Free energy of the Ising ferromagnet in a field on the trillium lattice

The infinite trillium lattice has sites A, B, C and D in each cell (x,y,z). The bonds are A–B, A–B(0,1,0), A–C, A–C(0,0,−1), A–D(0,1,−1), A–D(1,1,−1), B–C, B–C(−1,0,0), B–D, B–D(0,0,−1), C–D(1,0,0), C–D(1,1,0) and their translates, where a bare letter means cell 0. Each site has a spin + or −, and δᵢⱼ is 1 for equal spins and 0 otherwise, while uᵢ is 1 for + and 0 for −. The Boltzmann weight has a factor (5/4)^δᵢⱼ for each bond and (5/3)^uᵢ for each site. Up to a shift of the energy's zero, that is H = −ΣJσᵢσⱼ − hΣσᵢ with βJ = 0.112 and βh = 0.255. Z sums these weights on a box of N sites with free boundaries. Bound p = lim (ln Z)/N, which is −βf per site.

Bounds are rounded outwards (lower ones down, upper ones up). Gaps and percentages come from the printed numbers.

Give the states +, − independent probabilities (7/9, 2/9) on every site. By Gibbs–Bogoliubov, p is at least any state's entropy plus its mean log weight, here 0.5297 + (53/27) ln(5/4) + (7/9) ln(5/3), so p ≥ 1.3650.

Order the sites by z, then y, then x, then letter, and write the weight as a product of one factor W per site, which depends on that site and on a few earlier ones, its shield. Summing over the last site turns its W into a number R(shield), and so on backwards, so each site multiplies Z by between min R and max R. Moving a positive factor from some sites in one W to their translates in another leaves p unchanged, and can make R more even. Each site is numbered 0, and its shield 1, 2, … is the first k of its list, but always includes those before the semicolon, with which it interacts.
A: D(1,1,−1), D(0,1,−1), C(0,0,−1); C(−1,0,0), A(0,−1,0), D(0,0,−1), C(0,−1,0), D(0,2,−1), A(1,−1,0), D(1,0,−1)
B: A, C(−1,0,0), A(0,−1,0), D(0,0,−1); C(−1,−1,0), C(0,−1,0), A(1,−1,0), D(1,0,−1), D(−1,0,0), D(1,1,−1)
C: B, A; C(0,−1,0), A(1,−1,0), D(1,0,−1), D(1,1,−1), C(−1,0,0), C(1,−1,0), D(2,1,−1), C(1,0,−1)
D: B, C(−1,0,0), C(−1,−1,0); C(0,−1,0), D(−1,0,0), C, D(0,−1,0), D(−1,−1,0), D(1,−1,0), C(1,−1,0)

With nothing moved, only the sites that interact with site 0 matter.
A: W = (5/4)^(δ₀₁ + δ₀₂ + δ₀₃) · (5/3)^u₀, so R(+++) = 625/192 + 1 = 817/192, R(++−) = R(+−+) = R(−++) = 125/48 + 5/4 = 185/48, R(+−−) = R(−+−) = R(−−+) = 25/12 + 25/16 = 175/48, R(−−−) = 5/3 + 125/64 = 695/192.
B: W = (5/4)^(δ₀₁ + δ₀₂ + δ₀₃ + δ₀₄) · (5/3)^u₀, so R(++++) = 3125/768 + 1 = 3893/768, R(+++−) = R(++−+) = R(+−++) = R(−+++) = 625/192 + 5/4 = 865/192, R(+−−−) = R(−+−−) = R(−−+−) = R(−−−+) = 25/12 + 125/64 = 775/192, R(−−−−) = 5/3 + 625/256 = 3155/768, and otherwise R = 25/6.
C: W = (5/4)^(δ₀₁ + δ₀₂) · (5/3)^u₀, so R(++) = 125/48 + 1 = 173/48, R(+−) = R(−+) = 25/12 + 5/4 = 10/3, R(−−) = 5/3 + 25/16 = 155/48.
D: W = (5/4)^(δ₀₁ + δ₀₂ + δ₀₃) · (5/3)^u₀, so R(+++) = 625/192 + 1 = 817/192, R(++−) = R(+−+) = R(−++) = 125/48 + 5/4 = 185/48, R(+−−) = R(−+−) = R(−−+) = 25/12 + 25/16 = 175/48, R(−−−) = 5/3 + 125/64 = 695/192.
Hence 695/192 × 775/192 × 155/48 × 695/192 ≤ e^(4p) ≤ 817/192 × 3893/768 × 173/48 × 817/192, and 1.285 ≤ p ≤ 1.451.

At k = 2, move factors from 3 of A to 0 of C; 1 of A to 0 of D; 1 of B to 0 of A; 3 of B to 0 of A; 4 of B to 0 of D; 1 of C to 0 of B; 2 of D to 0 of C and 3 of D to 0 of C.
A: W = (5/4)^(δ₀₁ + δ₀₂ + δ₀₃) · (5/3)^u₀ · (12/13)^(u₁ + u₃) · (12/11)^(2u₀), so R(+++) = 3.301 + 0.852 = 4.153, R(++−) = R(−++) = 2.861 + 1.154 = 4.015, R(+−+) = 2.641 + 1.065 = 3.706, R(+−−) = R(−−+) = 2.289 + 1.442 = 3.731, R(−+−) = 2.479 + 1.563 = 4.042, R(−−−) = 1.9835 + 1.9531 ≈ 3.937.
B: W = (5/4)^(δ₀₁ + δ₀₂ + δ₀₃ + δ₀₄) · (5/3)^u₀ · (11/12)^(u₁ + u₃ + u₄) · (16/15)^u₀, so R(++++) = 4.113, R(+++−) = R(++−+) = R(−+++) = 3.968, R(++−−) = R(−++−) = R(−+−+) = 3.979, R(+−++) = 2.674 + 0.963 = 3.637, R(+−+−) = R(+−−+) = R(−−++) = 3.647, R(+−−−) = R(−−+−) = R(−−−+) = 3.827, R(−+−−) = 4.175, R(−−−−) = 1.778 + 2.441 = 4.219.
C: W = (5/4)^(δ₀₁ + δ₀₂) · (5/3)^u₀ · (13/12)^(3u₀) · (15/16)^u₁, so R(++) = 3.104 + 0.938 = 4.042, R(+−) = 2.483 + 1.172 = 3.655, R(−+) = 2.649 + 1.250 = 3.899, R(−−) = 2.119 + 1.563 = 3.682.
D: W = (5/4)^(δ₀₁ + δ₀₂ + δ₀₃) · (5/3)^u₀ · (13/12)^(u₀ − u₂ − u₃) · (12/11)^u₀, so R(+++) = 3.278 + 0.852 = 4.130, R(++−) = R(+−+) = 2.841 + 1.154 = 3.995, R(+−−) = 2.462 + 1.563 = 4.025, R(−++) = 2.622 + 1.065 = 3.687, R(−+−) = R(−−+) = 2.273 + 1.442 = 3.715, R(−−−) = 1.970 + 1.953 = 3.923.
Hence, rounding outwards, 3.705 × 3.637 × 3.655 × 3.687 ≤ e^(4p) ≤ 4.153 × 4.220 × 4.042 × 4.131, and 1.300 ≤ p ≤ 1.420.

Next, arbitrary moved factors are optimized for each side separately, the lower one by a local search. The upper bound is then the Markov entropy decomposition, which replaces the entropy per site by that of a site given its shield. Gaps are relative to Δ = p − 1.2833, the gain over uniformly random states, which is 0.0924 at the midpoint of the best bounds.
k | shield states | p ≥ | p ≤ | gap/Δ | time
2 | 36 | 1.370 | 1.389 | 21% | 0.1 s
3 | 40 | 1.370 | 1.388 | 19% | 0.1 s
4 | 64 | 1.372 | 1.386 | 15% | 0.1 s
5 | 128 | 1.3738 | 1.3797 | 6.4% | 0.1 s
6 | 256 | 1.3745 | 1.3774 | 3.1% | 0.2 s
7 | 512 | 1.3747 | 1.3771 | 2.6% | 0.4 s
8 | 1,024 | 1.3749 | 1.3767 | 1.9% | 0.7 s
9 | 2,048 | 1.3750 | 1.3764 | 1.5% | 2 s
10 | 4,096 | 1.37519 | 1.37611 | 1.0% | 5 s

The Bethe approximation, 1.37484, lies 0.38% of Δ below the best lower bound. At k = 7, the upper bound is 1.451 with nothing moved, 1.4009 with one-site factors, 1.3777 with pairs and 1.3771 with triples, as with all factors.

The local distribution that attains the k = 10 upper bound has, uncertified, ⟨δᵢⱼ⟩ = 0.670 and ⟨uᵢ⟩ = 0.756, against 0.654 and 0.778 in the product state. With the weight (5/3)^(uᵢ) changed to w^(uᵢ), w = 50/33 gives p ≤ 1.30574 and w = 11/6 gives p ≤ 1.44970. As p is convex in ln w, with slope ⟨uᵢ⟩, chords to p ≥ 1.37519 prove 0.728 ≤ ⟨uᵢ⟩ ≤ 0.782, averaged over sites.